A lower bound from overlapping impurity models for a Möbius ladder with 5 rungs in the attractive Hubbard model

The 10 sites have one orbital each, and the 15 bonds are 1–2–…–10, 1–6, 1–10, 2–7, 3–8, 4–9 and 5–10. The Hamiltonian is H = −t Σ hᵢⱼ + U Σ nᵢ↑nᵢ↓, where hᵢⱼ = Σσ (c†ᵢσ cⱼσ + h.c.) hops along a bond. Here t = 1 and U = −2, so energies are in units of t.

We bound E₀, the lowest energy of this finite lattice model with nine electrons, by writing H as small impurity models plus free electrons.

Bounds are rounded outwards (lower ones down, upper ones up). Gaps and their percentages come from the printed numbers.

The one-electron levels are ±3, ±1.618 (twice) and ±0.618 (twice), so nine free electrons leave an open shell, with three in the two orbitals at −0.618. The best determinant found gives −18.346 and a Lanczos vector of spin 1/2 over 52,920 determinants gives E₀ ≤ −18.879. The difference, 0.533, serves as the correlation energy.

Let P be the spin-summed density matrix of free electrons at a temperature τ. For τ = 0.5, the best of seven tried for single sites, the chemical potential is −0.29 and the occupations, each rounded from its full value, are 1.99, 1.87 (×2), 1.31 (×2), 0.28 (×2), 0.04 (×2) and under 0.01. In P, site i is tied to just one other orbital, its bath fᵢ ∝ Σ Pᵢⱼcⱼ over j ≠ i. Since −2n↑n↓ = −(n − 1)² − (n − 1), we take from H, for each site, the two-orbital piece −(nᵢ − 1)² − vΣσ(c†ᵢσfᵢσ + h.c.) + a(nᵢ − 1) + b(Σσ f†ᵢσfᵢσ − 1), with fᵢ normalized. What remains has no interaction, and the lowest energies of all the parts add up to a lower bound, although the fᵢ overlap. A piece's lowest energy is taken over all electron numbers. Below, fᵢ is row i of 100P, rounded and without its smallest entries, for the first of the equivalent sites; v, a and b are tuned; and the slack is the piece's mean in the symmetry-averaged trial state less its bound.

sites | fᵢ ∝ | v | a | b | energy ≥ | slack
1, 2, 3, 4, 5, 6, 7, 8, 9, 10 | 48c₂ + 48c₁₀ + 36c₆ − 16c₄ − 16c₈ + 6c₅ + 6c₇ | 0.45 | 0.28 | 0.25 | −1.5309 | 0.118

The 10 pieces add up to at least −15.309. H's one-body matrix less theirs has eigenvalues e = −2.512, −1.183 (twice), −0.498 (twice), −0.491 (twice), 0.059 (twice) and 1.438, and the remainder is Σ e(n − 1) over those orbitals, plus (U/2)(9 − 10) = 1. With 9 electrons Σ e(n − 1) is at least −5.951, so E₀ ≥ 1 − 5.951 − 15.309 = −20.26. The 10 pieces' slacks add up to 1.180, which is 85% of the 1.381 between this and the upper bound.

With P unrounded, τ sets how far the baths reach. A piece can also be a bond with its baths (orthogonalized to it and each other), any one-body terms and tuned shares of U. Each bound is found and verified in about 0.04 s for sites and 0.2 s for bonds, and gaps are shares of the correlation energy.

τ | neighbours' share of Σ Pᵢⱼ², i ≠ j | E₀ ≥ from 10 sites | gap | E₀ ≥ from 15 bonds | gap
0.1 | 87% | −20.320 | 270% | −19.486 | 114%
0.2 | 87% | −20.314 | 269% | −19.485 | 114%
0.3 | 88% | −20.285 | 264% | −19.483 | 113%
0.5 | 91% | −20.258 | 259% | −19.473 | 111%
0.7 | 94% | −20.329 | 272% | −19.472 | 111%
1 | 97% | −20.511 | 306% | −19.499 | 116%
2 | 99% | −20.781 | 357% | −19.639 | 143%

At τ = 0.7, the 30 connected triples with their baths (up to six orbitals, 8.8 s) give E₀ ≥ −19.404, a gap of 98%. Without baths, the bounds and gaps are −23.327 (835%) for sites, −22.325 (647%) for bonds, −21.087 (414%) for triples and −20.531 (310%) for connected sets of four. At best, −19.404 ≤ E₀ ≤ −18.879. At other U, the best of those temperatures give:

U | best determinant | E₀ ≤ | τ | E₀ ≥ from sites | gap | τ | E₀ ≥ from bonds | gap
−0.5 | −15.3273 | −15.3611 | 0.1 | −15.6850 | 958% | 0.2 | −15.4417 | 238%
−1 | −16.330 | −16.465 | 0.1 | −17.081 | 456% | 0.3 | −16.679 | 159%
−4 | −23.077 | −24.478 | 1 | −27.159 | 191% | 1 | −25.958 | 106%
−8 | −36.603 | −37.967 | 2 | −42.339 | 321% | 2 | −40.947 | 218%